Using the spin of an open shell in a 2-RDM bound: H₆⁻ on a triangular lattice with spacing 1.55 Å

H₆⁻, on the sites (0,0), (0,1), (0,2), (1,0), (1,1), (1,2) of a triangular lattice (axes at 60°) with spacing 1.55 Å. We keep all 7 electrons, in 6 delocalized ROHF/6-31G orbitals of the doublet, named by their main parts. Filled in the mean field: 1 = s(H1) + s(H2) + s(H3) + s(H4) + s(H5) + s(H6), 2 = s(H1) + s(H2) − s(H3) + s(H4) − s(H5) − s(H6), 3 = s(H1) + s(H2) + s(H3) − s(H4) − s(H5) − s(H6). Half filled: 4 = s(H1) − s(H2) − s(H5) + s(H6). Empty: 5 = s(H2) − s(H3) − s(H4) + s(H5), 6 = s(H1) − s(H2) + s(H3) − s(H4) + s(H5) − s(H6).

H = Σ h_pq E_pq + ½ Σ (pq|rs)(E_pq E_rs − δ_qr E_ps), where E_pq = a_p†a_q + b_p†b_q, and a and b annihilate up and down electrons. Our bounds are for this finite model, defined by these rounded integrals, with h_pq = h_qp, (pq|rs) = (qp|rs) = (rs|pq) and all others zero. Repulsion integrals under 15 were replaced by their mean field. All energies are in millihartree.
h11 = −2105, h22 = −1815, h33 = −1759, h44 = −1589, h55 = −1689, h66 = −1605, h14 = 152, h15 = −82, h23 = 12, h26 = 152, h36 = 109, h45 = 55
(11|11) = 368, (11|22) = 306, (11|33) = 340, (11|44) = 285, (11|55) = 374, (11|66) = 360, (22|22) = 318, (22|33) = 282, (22|44) = 307, (22|55) = 307, (22|66) = 318, (33|33) = 336, (33|44) = 259, (33|55) = 363, (33|66) = 329, (44|44) = 323, (44|55) = 267, (44|66) = 315, (55|55) = 425, (55|66) = 362, (66|66) = 386
(12|12) = 91, (13|13) = 81, (14|14) = 47, (15|15) = 67, (16|16) = 58, (23|23) = 33, (24|24) = 104, (25|25) = 54, (26|26) = 58, (34|34) = 31, (35|35) = 100, (36|36) = 51, (46|46) = 101, (56|56) = 87
(11|14) = −46, (11|15) = 24, (11|26) = −46, (11|36) = −32, (11|45) = −18, (33|14) = −46, (33|23) = −18, (33|26) = −49, (33|36) = −22, (44|14) = 24, (44|15) = 16, (44|23) = 23, (44|26) = 35, (55|14) = −56, (55|23) = −34, (55|26) = −69, (55|36) = −16, (66|14) = −26, (66|15) = 43, (66|23) = 15, (66|26) = −22, (66|36) = −39, (66|45) = −20
(12|16) = −28, (12|24) = 67, (12|25) = −27, (12|34) = 33, (12|35) = 78, (12|46) = 79, (13|16) = −15, (13|24) = 21, (13|25) = 57, (13|34) = −28, (13|35) = −16, (13|46) = 26, (13|56) = −75, (14|23) = 16, (14|26) = 47, (14|36) = 26, (15|23) = 37, (15|36) = −52, (15|45) = −25, (16|24) = 19, (16|35) = −54, (16|56) = 30, (23|26) = 23, (23|36) = −20, (24|34) = 34, (24|35) = 26, (24|46) = 91, (25|34) = −22, (25|35) = −39, (25|56) = −58, (26|36) = 22, (34|35) = 21, (34|46) = 28, (34|56) = 34, (35|46) = 56, (36|45) = 23

How cheaply can we narrow the window on the energy E of the lowest doublet, and how much comes from its spin alone? The variational 2-RDM (two-electron reduced density matrix) lower bound, or bootstrap, is a semidefinite program. Its unknowns are the one- and two-body moments (expectation values), and it minimizes ⟨H⟩ under conditions that the true state meets. The moments that it finds, the minimizer, need not be those of any state. They can be taken real, and averaged over spin rotations and the changes of orbitals' signs that leave H unchanged. For an open shell, averaging over rotations makes the program smaller but the bound weaker. We start with the sum rules ⟨N⟩ = 7, ⟨E_pq N⟩ = 7⟨E_pq⟩ and ⟨S²⟩ = ¾, and with ⟨O†O⟩ ≥ 0 for every O that removes two electrons (the P condition), adds two (Q) or moves one (G). Our plan from the start is to take the state with Sz = S in place of the average over rotations. In the first step we compare that with some cheap conditions, and then we set a target for the gap. At each later step we try further conditions, going on to larger ones, up to a limit, if none gains much. We shortlist them by their results, and from that list keep the cheapest that meets the target, or else the cheapest that gains at least nine tenths as much as the best.

For orbital 1, say, α1 = a1†a1, β1 = b1†b1, α1′ = 1 − α1, n1 = E11, m1 = 2 − n1, q1 = n1 − 1, S1 is its spin, and s1 and d1 project on single and double occupation. A configuration lists the number of electrons in each orbital. The upper bound comes from a trial state, here the lowest doublet eigenvector, at −7202.10. Its main configurations, with their weights rounded down, are 222100 85.8%, 212101 2.8%, 220120 2.7%, 121111 2.0%, 221101 0.88%, 221011 0.72%. Numbers are computed in floating point unless they are called proved. Proved bounds are rounded outwards. Unproved energies and gains can be off by 1 in their last digit, as we round them so that they add up. Working uses the printed numbers, an expectation value given without working uses the unrounded moments, and a 0 may be a small number rounded.

Step 1. P, Q and G give −7235.24, which leaves a gap of 33.14. We show a few of the moments, rounded, in units of 10⁻³. We mostly pick ones that differ a lot from the trial state's, or that a test below depends on.
moment | meaning | trial state | minimizer
d6 | orbital 6 doubly occupied | 18 | 58
m3 | holes in orbital 3 | 127 | 252
q4 | excess electrons in orbital 4 | 2 | 105
S3·S4 | spin correlation of orbital 3 and orbital 4 | −3 | 31
S3·S5 | spin correlation of orbital 3 and orbital 5 | −4 | 8
S4·S6 | spin correlation of orbital 4 and orbital 6 | −18 | −33
E64² | a pair from orbital 4 to orbital 6 | −1 | −113
Against the trial state, the minimizer changes the terms of H that move no electrons by +30.1. Among the others, it saves most on moving a pair from orbital 4 to orbital 6 (−11.4), then an electron from orbital 2 to orbital 6 (−11.2), then two electrons from orbitals 3 and 4 to orbitals 5 and 6 (−8.3).

In this step we search separately for inequalities that involve the total spin, and reserve up to two numbered tests for them, even if other kinds of test promise more. To find the other numbered tests, we scan thousands of simple inequalities and equations at the minimizer, and pick a few that it breaks, favouring short ones with a large estimated gain. For contrast, we sometimes add one that it meets.

(1) Let T = S1 + S3, the spin of orbitals 1 and 3, and R = S − T. They must couple to spin ½, so T·S = ½(S² + T² − R²) is 0 if T² = 0, and otherwise has these ranges: T² = ¾, −¼ to ¾; T² = 2, −½ to 1. So T² − T·S ≥ 0.
⟨T·R⟩ = ⟨S1·S2 + S1·S4 + S1·S5 + S1·S6 + S2·S3 + S3·S4 + S3·S5 + S3·S6⟩ = −4 + (−1) + (−2) + 0 + (−6) + 31 + 8 + 3 = 29
With T·S = T² + T·R, ⟨T² − T·S⟩ = ⟨−T·R⟩ = −29, which is impossible. The trial state gives 15. Mixing in 29/44 ≈ 66% of the trial state would repair it, so alone it can close at most that much of the gap.

(2) While orbital 6 holds one electron, the other orbitals have spin 0 or 1, to make ½ in all. Then S6·S = ½(S² + S6² − (S − S6)²) is ¾ or −¼. So S6·S ≥ −¼ s6.
⟨S6·S⟩ = ⟨¾ s6 + S1·S6 + S2·S6 + S3·S6 + S4·S6 + S5·S6⟩ = ¾(22) + 0 + (−1) + 3 + (−33) + (−13) = −27.5
⟨¼ s6 + S6·S⟩ = ¼(22) + (−27.5) = −22, which is impossible. The trial state gives 45.

(3) The spin of orbital 6 can't pair fully with orbitals 4 and 5 at once. They have spin j ≤ 1, and its product with a spin ½ is at least −(j + 1)/2. So S6·(S4 + S5) ≥ −s6.
⟨s6 + S4·S6 + S5·S6⟩ = 22 + (−33) + (−13) = −24, which is impossible. The trial state gives 36.

Erdahl's T1 condition is ⟨O†O + OO†⟩ ≥ 0 for any sum O of products of three annihilators. The three-body terms cancel. T2 is like T1, but for products of a creator followed by two annihilators. T2′ extends T2 by letting each of its two squares add its own single annihilators, on any of the same orbitals, to O. Braces limit O to some orbitals. Three sets in braces give the orbitals for each of O's three factors. Doublet or quartet limits O to that spin.
A condition's cost is its number of Lagrange multipliers: one for an equation or inequality, and r(r + 1)/2 for each spin block with r rows, which makes 2034 for P, Q and G. Its least eigenvalue is that of its matrix at the current minimizer, in the moments' units, with a row for each distinct product of operators. Its gain is the rise in the bound when we add it and solve again.
Instead of averaging over rotations, we can take the member |ψ⟩ of the multiplet with Sz = S. Its up and down moments are then separate unknowns, the sum rules say that N↑ − 4, N↓ − 3 and S₊ = Σ a_p†b_p annihilate it, and each block has one change in Sz instead of one spin.
To search for good orbitals for a type of condition, we estimate the gains of many choices, solve with up to three of the most promising, and list the best. Other candidates may just take the orbitals of a numbered test. In all we solve with 13 conditions, and list 9.
condition | cost | least eigenvalue | gain
(1) alone | 1 | – | 0.49
(2) for every choice of orbitals | 6 | – | 0.41
(1) for every choice of orbitals | 15 | – | 0.49
T2 on {2,6}†{5}{2,3} | 46 | −17 | 1.13
(3) for every choice of orbitals | 60 | – | 0.63
quartet T1 | 210 | −18 | 2.47
T2′ on {6}†{3,6}{1,4,5} | 274 | −19 | 1.33
quartet T2 on {2,4,5,6} | 300 | −22 | 2.71
P, Q and G for Sz = S | 5772 | – | 14.38
Taking Sz = S gains most in this table, but we put a low cap on the others' cost. Adding all of T1 instead would gain 18.31 at a cost of 2695. As planned, we take Sz = S from now on, and the gap falls to 18.76. We set a target of 1.5.

Step 2.
moment | meaning | trial state | minimizer
s4 | orbital 4 singly occupied | 977 | 917
m1n6 | holes in orbital 1 times electrons in orbital 6 | 41 | 87
α3 − β3 | spin density of orbital 3 | 18 | 59
α4 − β4 | spin density of orbital 4 | 923 | 840
E62 | an electron from orbital 2 to orbital 6 | −4 | −27

The negative eigenvalues of the whole T1 matrix, over spin orbitals, add up to −537 in those units, with most weight on products of the orbitals 246 (6%), 256 (6%), 235 (6%) and 146 (6%). Those of T2 add up to −2321, led by 6†35 (3%), 5†35 (3%), 5†46 (2%) and 2†16 (2%).

(4) In a doublet, the spins of orbitals 4 and 6 are correlated equally along every axis, since S4·S6 − 3 S4z S6z has spin 2, which can't couple ½ to ½.
⟨S4·S6 − 3 S4z S6z⟩ = ⟨−½ α4α6 + ½ β4α6 + ½ α4β6 − a4†b6†b4a6 − ½ β4β6⟩ = −½(39) + ½(42) + ½(31) − 17 − ½(13) = −6.5, which is impossible.

(5) This tests the amplitude for moving an electron from orbital 4 to orbital 5 with the T1 operators u = b1b5b6, v = b1b4b6 and w = b2b4b5, writing (u,v) for ⟨u†v + vu†⟩.
(u,u) = ⟨β1β5β6 + β1′β5′β6′⟩ = ⟨β1′ − β1′β5 − β1′β6 + β5β6⟩ = 36 − 23 − 22 + 11 = 2
(v,v) = ⟨β1β4β6 + β1′β4′β6′⟩ = ⟨β1′ − β1′β4 − β1′β6 + β4β6⟩ = 36 − 22 − 22 + 13 = 5
(w,w) = ⟨β2β4β5 + β2′β4′β5′⟩ = ⟨β2′ − β2′β4 − β2′β5 + β4β5⟩ = 58 − 44 − 34 + 32 = 12
(u,v) = ⟨−b5†b4β1′ + b5†b4β6⟩ = −(−5) + 7 = 12
(u,w) = ⟨−b1†b6†b4b2⟩ = 10
(v,w) = ⟨b1†b6†b5b2⟩ = 4
For O = 2u − v − w, (O,O) = 4(2) + 5 + 12 − 4(12) − 4(10) + 2(4) = −55, which is impossible. The trial state gives 15.6.

Spin-resolved P, Q and G count only the part of O|ψ⟩ whose spin equals its Sz = M ≥ 0. With O′ = [S₊, O] and O″ = [S₊, O′], its squared norm is ⟨O†O⟩ − ⟨O′†O′⟩/(2M + 2) + ⟨O″†O″⟩/(2(2M + 2)(2M + 3)). The quadrupole sum rules say that all two-body operators of spin 2 have zero expectation in a doublet.
We solve with 24 conditions, and list 12. From a long list like this one we also drop some at random, but never the best of all.
condition | cost | least eigenvalue | gain
(5) with any coefficients | 6 | −11 | 0.33
quadrupole sum rules | 120 | – | 0.67
T1 on {1,2}{4,5}{5,6} | 462 | −11 | 0.35
T1 on {3,6}{1,4,5}{1,4,5} | 642 | −12 | 1.21
T2 on {2,6}†{2,3}{4,5} | 672 | −9.6 | 0.22
spin-resolved P | 786 | −8.7 | 0.09
spin-resolved Q | 786 | −8.8 | 0.45
T2 on {6}†{1,4,5}{2,3,6} | 846 | −12 | 0.61
T1 on {1,2,3,4,6} | 2660 | −16 | 2.62
T2 on {4,5,6}†{3,5}{2,3,4,5} | 2892 | −12 | 0.63
spin-resolved G | 3294 | −11 | 2.10
T1 on {3,4,6}{1,2,4,6}{3,4,5,6} | 4178 | −21 | 5.95
We keep T1 on {3,4,6}{1,2,4,6}{3,4,5,6}, and the gap falls to 12.81.

Step 3. The unit is now 10⁻⁴.
moment | meaning | trial state | minimizer
q4 | excess electrons in orbital 4 | 24 | 327
s4 | orbital 4 singly occupied | 9769 | 9383
α3 − β3 | spin density of orbital 3 | 176 | 458
α4 − β4 | spin density of orbital 4 | 9226 | 8660
E62 | an electron from orbital 2 to orbital 6 | −41 | −146

The negative eigenvalues of T1 add up to −1721, led by 256 (9%), 246 (7%), 155 (7%) and 146 (6%). Those of T2 add up to −9373, led by 2†16 (3%), 2†15 (3%), 6†35 (3%) and 3†26 (3%).

(6) An orbital that is empty or doubly occupied acts as a spin ½ (Anderson's pseudospin), which adding a pair flips. W = ¼[(n1 − 1)(n2 − 1) + (E12² + E21²)] is a product of the pseudospins of orbitals 1 and 2. It is ¼ or −¾ if neither is singly occupied, and otherwise 0. So W ≤ ¼(1 − s2).
⟨¼(1 − s2) − W⟩ = ⟨¼ α1′ + ¼ β1′ − ¼ α1′α2′ − ¼ β1′α2′ − ¼ α1′β2′ − ¼ β1′β2′ + ½ α2′β2′ − a2†b2†b1a1⟩ = ¼(240) + ¼(332) − ¼(33) − ¼(90) − ¼(49) − ¼(115) + ½(143) − 101 ≈ 42, so it holds. The trial state gives 72.

(7) In a doublet, the spins of orbitals 3 and 5 are correlated equally along every axis, since S3·S5 − 3 S3z S5z has spin 2, which can't couple ½ to ½.
⟨S3·S5 − 3 S3z S5z⟩ = ⟨½ α3′α5 − ½ β3′α5 − ½ α3′β5 − a3†b5†b3a5 + ½ β3′β5⟩ = ½(514) − ½(632) − ½(443) − 35 + ½(549) = −41, which is impossible.

The Brillouin conditions are ⟨[H, E_pq]⟩ = 0, which holds in any eigenstate.
condition | cost | least eigenvalue | gain
Brillouin conditions | 15 | – | 0.01
quadrupole sum rules | 120 | – | 0.76
spin-resolved P | 786 | −17 | 0.05
spin-resolved Q | 786 | −94 | 0.44
T2 on {2,4,6}†{3,5}{2,3,5} | 1212 | −35 | 0.04
T1 on {1,2,3,4,6} | 2660 | −57 | 0.52
T1 on {1,2,3,5,6} | 2660 | −74 | 0.88
spin-resolved G | 3294 | −58 | 1.16
all of T1 | 8610 | −131 | 6.77
T2′ on {1,3,5,6} | 9912 | −63 | 0.37
T2 on {1,2,3,4,5,6}†{1,2}{2,5,6} | 10242 | −26 | 0.15
T2′ on {2,5,6}†{2,5,6}{2,3,4,5} | 10262 | −60 | 0.32
We keep all of T1, and the gap falls to 6.04.

Step 4.
moment | meaning | trial state | minimizer
q4 | excess electrons in orbital 4 | 24 | 189
s4 | orbital 4 singly occupied | 9769 | 9551
α3 − β3 | spin density of orbital 3 | 176 | 381
α4 − β4 | spin density of orbital 4 | 9226 | 8906
E62 | an electron from orbital 2 to orbital 6 | −41 | −121
Against the trial state, the minimizer changes the terms of H that move no electrons by +9.8. Among the others, it saves most on moving an electron from orbital 2 to orbital 6 (−2.7), then two electrons from orbitals 3 and 4 to orbitals 5 and 6 (−1.6), then two electrons from orbitals 2 and 3 to orbital 5 (−1.3).

The negative eigenvalues of T2 add up to −2612, led by 2†16 (4%), 2†15 (3%), 1†26 (3%) and 1†16 (3%).

(8) In a doublet, the spins of orbitals 3 and 6 are correlated equally along every axis, since S3·S6 − 3 S3z S6z has spin 2, which can't couple ½ to ½.
⟨S3·S6 − 3 S3z S6z⟩ = ⟨½ α3′α6 − ½ β3′α6 − ½ α3′β6 − a3†b6†b3a6 + ½ β3′β6⟩ = ½(236) − ½(408) − ½(163) − (−13) + ½(244) = −32.5, which is impossible.

condition | cost | least eigenvalue | gain
quadrupole sum rules | 120 | – | 0.54
spin-resolved Q | 786 | −31 | 0.27
spin-resolved P | 786 | −12 | 0.01
spin-resolved G | 3294 | −31 | 0.55
T2′ on {1,3,5,6} | 9912 | −16 | 0.07
T2′ on {1,2,5,6}†{5,6}{1,2,4,6} | 10514 | −11 | 0.03
T2 on {1,2,4}†{1,2,4,6}{2,3,4,6} | 10830 | −17 | 0.06
T2 on {1,2,3,4,5,6}†{2,6}{1,3,4,6} | 19362 | −20 | 0.09
T2 on {1,2,3,4,5}†{1,2,3,5,6}{2,3,4,5,6} | 65970 | −49 | 1.77
T2 on {1,2,3,4,5,6}†{1,2,3,6}{2,4,5,6} | 66924 | −53 | 1.98
We keep T2 on {1,2,3,4,5,6}†{1,2,3,6}{2,4,5,6}, and the gap falls to 4.06.

We stop here, as the conditions have grown too costly.

The bound falls short of the target. All three spin-resolved conditions and the quadrupole sum rules, in place of our additions, would leave 14.58. Leaving out each addition in turn would lose 0.00, 1.53 and 1.98. For comparison, P, Q and G for Sz = S would leave 6.04 with all of T1 at a cost of 8610, or 0.85 with all of T2′ at a cost of 109632.

For the conditions that we kept, the Lagrange multipliers write H as a constant plus terms with nonnegative expectation values (a sum-of-squares certificate, too long to print). Rounding them and the trial state, checking in exact arithmetic and rounding the result outwards proves −7206.17 ≤ E ≤ −7202.10.
Evaluating the certificate in the trial state shows where the remaining gap is, rounded so as to add up: 0.07 in P, 0.47 in Q, 0.88 in G, 1.18 in all of T1 and 1.46 in T2 on {1,2,3,4,5,6}†{1,2,3,6}{2,4,5,6}. The other condition has under 0.01.